Gap of an XYZ ferromagnet at its factorizing field on the cubic lattice

Spins ½ sit on the cubic lattice (each site has 6 neighbours). H sums a term h over the bonds: P + (1/2)Q, where P projects on 3|↑↑⟩ − 5|↓↓⟩ and Q on the singlet. Bound the least nonzero level Δ in the limit of large tori.

All bounds are rounded outwards (lower ones down, upper ones up). The percentage width comes from the printed bounds.

In Pauli matrices, h = 3/8 − (47/136)XX′ + (13/136)YY′ + (1/8)ZZ′ − (2/17)(Z + Z′). The two uniform products of |↑⟩ ± (√15/5)|↓⟩ have zero energy, and overlap by 1/4 per site.

Upper bounds. Call one ground state's spin 0 and the orthogonal spin 1. Then h gives 01 the energy 47/68 and 11 the energy 2/17, with amplitude 13/68 for 01 ↔ 10 and −√15/17 for 01 ↔ 11. Waves of a few flips become orthogonal to both ground states on large tori. One flip spread evenly over all sites costs 6 × 15/17 = 90/17. The normalized uniform waves of one flip and two on bonds have the matrix [[90/17,−6√5/17], [−6√5/17,239/34]], whose lowest level gives Δ ≤ 4.99. The best one-flip Bloch wave found gives Δ ≤ 3.00001. Allowing up to 4 moves away from one flip gains nothing in the first 6 digits.

Lower bounds come from H² ≥ γH. In H², products of disjoint bonds are ≥ 0, and adjacent ones obey {h,h′} ≥ −c(h + h′), with c set by the worse parity sector of three spins:
on ↓↑↑, ↑↓↑, ↑↑↓, ↓↓↓: h + h′ = [[35,−17,0,−30], [−17,34,−17,0], [0,−17,35,−30], [−30,0,−30,100]]/68, {h,h′} = [[612,−595,1189,−2010], [−595,578,−595,1020], [1189,−595,612,−2010], [−2010,1020,−2010,5000]]/4624, c = 0.2424 ≤ 0.243
Also (1/2)h ≤ h² ≤ h. So each bond is left with γ = 1/2 − 10 × 0.243 ≈ −1.9, which proves nothing.

Knabe's argument squares the star of bonds at each site, which counts each adjacent pair once and each h² twice. The star of 6 has gap ≥ 0.617. Then each bond is left with γ = 0.617 + 0.617 − 1, and Δ ≥ 0.234.
The squares of bonds have gap 1. Square each instead, correct the count of h², and pay c for the adjacent pairs left over. Then each bond is left with γ = 4 × 1 − 3 − 2 × 0.243, and Δ ≥ 0.514.

A semidefinite program instead splits H² − γH, sharing out its nearby products and each P and Q among clusters so that every cluster's operator is ≥ 0:
clusters added | shapes so far | unknown weights | Δ ≥ | seconds
three connected sites | 2 | 4 | fails (≈ −1.7) | 0.02
a site with its neighbours and all their mutual bonds | 3 | 8 | 0.535 | 0.1
loops of 4 sites | 4 | 12 | 1.69 | 0.1
all connected sets of 4 | 10 | 48 | 1.69 | 0.2
all connected sets of 5 | 33 | 297 | 2.04 | 0.8
two loops with a common bond, up to 7 sites | 35 | 325 | 2.99991 | 1
Without the products of disjoint bonds, the last row would give 0.535.

So 2.99991 ≤ Δ ≤ 3.00001, a width of 0.0033% of the upper bound.